Stability against breakup of charges (+2, +2, −2, −1, −1) of masses (∞, 3, 2, 1, 1)

Five point charges move in continuous three-dimensional space, with H = Σ pᵢ²/2mᵢ + Σᵢ<ⱼ qᵢqⱼ/rᵢⱼ and ħ = 1. Particles 1 to 5 have charges +2, +2, −2, −1, −1 and masses ∞, 3, 2, 1, 1. E is the bottom of the spectrum, with identical particles symmetric in space. Labels such as 13 name groups of particles. Is there a bound state, and by how much?

All bounds are rounded outwards (lower ones down, upper ones up). Percentages come from the printed numbers and, except the first trial function's, are rounded down.

By the HVZ theorem the continuum starts at the lowest breakup into two fragments. A trial energy proves binding only against lower bounds on those. A fragment with no attraction counts as 0, and a pair with attraction −g/r and ν = 1/mᵢ + 1/mⱼ has −g²/(2ν). Triples are bounded below by a verified local energy (Barta) or by their pairs, and quadruples by a splitting into triples. Upper bounds come from Gaussians or from their own breakups. Rounded outwards:
13: g = 4, ν = 0.5, energy −16
14, 15: g = 2, ν = 1, energy −2
23: g = 4, ν = 5/6, energy −9.6
24, 25: g = 2, ν = 4/3, energy −1.5
123: [−16.0557, −16.0000], not shown to be below its pair 13
124, 125: [−2.0042, −2.0000], not shown to be below its pair 14
134, 135: [−16.0252, −16.0000], not shown to be below its pair 13
145: [−2.9118, −2.9037], at least 45% below its pair 14
234, 235: [−9.6136, −9.6000], not shown to be below its pair 23
245: [−2.1736, −2.1693], at least 44% below its pair 24
1234, 1235: [−17.9447, −17.5000]
1245: [−3.6211, −3.5000]
1345: [−16.0217, −16.0000]
2345: [−9.6144, −9.6000]

The breakups, up to symmetry, are:
fragments | their charges | energy
245 + 13 | 0, 0 | [−18.1736, −18.1693]
134 + 25 | −1, +1 | [−17.5252, −17.5000]
1234 + 5 | +1, −1 | [−17.9447, −17.5000]
123 + 45 | +2, −2 | [−16.0557, −16.0000]
1345 + 2 | −2, +2 | [−16.0217, −16.0000]
145 + 23 | 0, 0 | [−12.5118, −12.5037]
234 + 15 | −1, +1 | [−11.6136, −11.6000]
2345 + 1 | −2, +2 | [−9.6144, −9.6000]
1245 + 3 | +2, −2 | [−3.6211, −3.5000]
124 + 35 | +3, −3 | [−2.0042, −2.0000]
345 + 12 | −4, +4 | 0
The lowest is 245 + 13.

A first trial function is exp(−Σ aᵢⱼrᵢⱼ²), with a₁₃ = 18, a₁₄ = a₁₅ = 0.014, a₂₃ = 0.044, a₂₄ = a₂₅ = 0.42 and the rest zero. Its kinetic energy is (3/2)Σaν ≈ (3/2)(18 × 0.5 + 2 × 0.014 × 1 + 0.044 × 5/6 + 2 × 0.42 × 4/3) ≈ 15.28. Each ⟨1/r⟩ is √(8/(πΩ)), where Ω is the pair's resistance in a network of conductances aᵢⱼ: Ω₁₂ = 14.09, Ω₁₃ = 0.05550, Ω₁₄ = Ω₁₅ = 15.50, Ω₂₃ = 14.07, Ω₂₄ = Ω₂₅ = 2.319, Ω₃₄ = Ω₃₅ = 15.49, Ω₄₅ = 4.608. The potential energy is 4 × 0.4251 − 4 × 6.774 − 4 × 0.4053 − 4 × 0.4254 − 4 × 1.048 + 4 × 0.4055 + 0.7434 ≈ −30.55. The total, about −15.27, is 16% short of −18.1736.

Sums of such Gaussians, symmetrized and with every aᵢⱼ locally optimized as a random search adds terms, under a growing cap on their widths, give in ball arithmetic the upper bounds U. Margins are relative, and rounded down.
Gaussians | U | margin below −18.1736 | below −18.1693 (no proof) | seconds
1 | −15.49 | −14.8% | −14.8% | 0.08
4 | −17.96 | −1.18% | −1.16% | 0.3
12 | −18.14 | −0.185% | −0.162% | 0.9
35 | −18.1673 | −0.0347% | −0.0111% | 1.9
100 | −18.1691 | −0.0248% | −0.00111% | 5.8
300 | −18.1705 | −0.0171% | 0.00660% | 31

The best U is 0.0012 below the fragments' own upper bound, but two upper bounds prove nothing. Binding stays unproved until 245 + 13 can be shown to lie above −18.1705. A separate splitting of H into triples gives E ≥ −19.745, so the binding energy is at most 1.58.

In the last trial state (⟨1/r⟩ is rounded so as to raise the energy, and ⟨r⟩ is uncertified):
pairs | qᵢqⱼ | ⟨1/r⟩ | ⟨r⟩ | ⟨r⟩ of the pair alone
12 | +4 | 0.46696 | 4.60 | –
13 | −4 | 7.9739 | 0.188 | 0.188
14, 15 | −2 | 0.40714 | 4.77 | 0.750
23 | −4 | 0.48700 | 4.61 | 0.313
24, 25 | −2 | 1.2705 | 1.23 | 1.00
34, 35 | +2 | 0.40216 | 4.78 | –
45 | +1 | 0.73753 | 1.81 | –